An electron in a plane on a dipole of charges ±1 at a separation of 0.5: finding a lower bound with a short, complete proof

An electron moves in the xz plane around two fixed point charges on the z axis: A, of charge 1, at z = −0.25, and B, of charge −1, at z = 0.25. Its distances are a from A and b from B. E is the ground-state energy. In atomic units, without the constant Coulomb energy between A and B,
  H = −∇²/2 + V, with V = 1/b − 1/a.
A large variational calculation gives E ≈ −0.32425 (computed), and the continuum starts at 0. The task is to prove a lower bound without a basis set.

The configurations are |a − b| ≤ 0.5 ≤ a + b. Let c = (a² + b² − 0.25)/(2ab), the cosine of the angle between the directions to A and B. The lowest state is unique and has no nodes, so it is a function of a and b. With Δ = ∇²,
  |∇a|² = 1, |∇b|² = 1, ∇a·∇b = c, Δa = 1/a, Δb = 1/b.

The local energy of φ = exp(−S) is
  W = Hφ/φ = V + ΔS/2 − |∇S|²/2.
For any state ψ of this form, integration by parts gives ⟨ψ|H − W|ψ⟩ = ∫|∇ψ − ψ∇φ/φ|²/2 ≥ 0, so E ≥ inf W (Barta's inequality). Here S must be finite inside the region. It may have cusps, but no kink across a line, which would add a delta function to W. To be checked by hand, the proof must be short, so allow at most 20 terms in the numerator of W minus a constant, as one fraction in a and b. Limits are for ε → 0⁺. Proved bounds are rounded outwards.

A beam search adds simple terms to S one at a time, within that limit, with constants sized from the variational calculation. At each step it keeps up to three forms of S, judged by their gap to the computed E and the length of the numerator, and in all it tries about 30. The steps below retrace the winning form, and show in hindsight that all but the last fall short of the final bound. Each new term is compared with others that are picked afterwards, from those that do clearly worse, or from the best few of those that are too long for the search.

Start with S = αa + βb, for which
  W = (α − 2)/(2a) + (β + 2)/(2b) − α²/2 − β²/2 − αβc.
A search over simple configurations finds a few that bound inf W from above.
  At a = 0.1, b = 0.4 (between A and B, on the side of A), W is W₁ = −α²/2 + αβ − β²/2 + 5α + 5β/4 − 15/2.
  At a = 4, b = 4.5 (on the axis, on the side of A), W is W₂ = −α²/2 − αβ − β²/2 + α/8 + β/9 − 1/36.
So inf W ≤ W₁/3 + 2W₂/3 = −α²/2 − αβ/3 − β²/2 + 7α/4 + 53β/108 − 68/27 = −5093/5184 − (12α + 4β − 21)²/288 − (48β + 5)²/5184. Whatever the coefficients, that is at most −0.98.

Some candidates for a term γf, with all the coefficients optimized (computed):
  f | terms in the numerator | best γ | inf W
  ln(1 + a + b) | 15 | 0.53 | −0.55
  b/(2 + a) | 21 | 2.0 | −0.50
  a²/(2 + a) | 18 | −0.70 | −0.70
  a/(1 + b) | 21 | 0.94 | −0.47
The winning form has f = ln(1 + a + b), for which Δf = 1/(a(1 + a + b)) + 1/(b(1 + a + b)) − 2(1 + c)/(1 + a + b)², so that S = αa + βb + γ ln(1 + a + b).
The optimum has α ≈ 1.71, β ≈ −0.703 and γ ≈ 0.533. To leave room to round the coefficients, aim for E ≥ −0.57.

Round the coefficients to fractions one at a time, optimizing the rest again. Repeat with larger denominators, and keep the shortest proof found. With S = 17a/10 − 7b/10 + 8 ln(1 + a + b)/15,
  ∂S/∂a = 17/10 + 8/(15(1 + a + b)) = (67 + 51a + 51b)/(30(1 + a + b))
  ∂S/∂b = 8/(15(1 + a + b)) − 7/10 = −(5 + 21a + 21b)/(30(1 + a + b))
  ΔS = 17/(10a) − 7/(10b) + 8/(15a(1 + a + b)) + 8/(15b(1 + a + b)) − 16(1 + c)/(15(1 + a + b)²)
Multiply W + 0.57 by D = 7200ab(1 + a + b)², which is positive, one part at a time:
  D(V + 0.57) = 7200a − 7200b + 14400a² + 4104ab − 14400b² + 7200a³ + 15408a²b + 1008ab² − 7200b³ + 4104a³b + 8208a²b² + 4104ab³
  DΔS/2 = 480 − 600a + 8040b − 5040a² + 7200ab + 12240b² − 2520a³ + 1080a²b + 9720ab² + 6120b³
  D|∇S|²/2 = 4ab(67 + 51a + 51b)² − (5 + 21a + 21b)(67 + 51a + 51b)(−1 + 4a² + 4b²) + 4ab(5 + 21a + 21b)²
    = 335 + 1662a + 1662b − 269a² + 20198ab − 269b² − 6648a³ + 21528a²b + 21528ab² − 6648b³ − 4284a⁴ + 3600a³b + 15768a²b² + 3600ab³ − 4284b⁴
  N = D(W + 0.57) = 145 + 4938a − 822b + 9629a² − 8894ab − 1891b² + 11328a³ − 5040a²b − 10800ab² + 5568b³ + 4284a⁴ + 504a³b − 7560a²b² + 504ab³ + 4284b⁴
W is lowest near a = 0.08, b = 0.42, so try simple squares, including some that are small there, along with factors that can't be negative in any configuration, and choose among them by linear programming:
  N = (1 + 3a − 3b)²(1274a + 1280b + 101ab + 27b²)/2 + 40(6 + 17a − 17b)²/3 + 121(1 + 5a + 7a² − 8b²)²/2 + 2(1 − b)²(307 + 145b)(−0.5 + a + b) + 3(6 − 11a)²(−0.5 + a + b) + (69 + 26a + 4b)(−0.5 + a + b) + 437a²/3 + 289ab/6 + 7b²/6 + 997a³ + 15ab² + 2639a⁴/2 + 99a³b/2 + 7a²b²/2 + 5ab³/2 + b⁴/2
In the final forms, every term is a product of squares and of factors that are nonnegative in the allowed ranges, so W ≥ −0.57 everywhere, and E ≥ −0.57.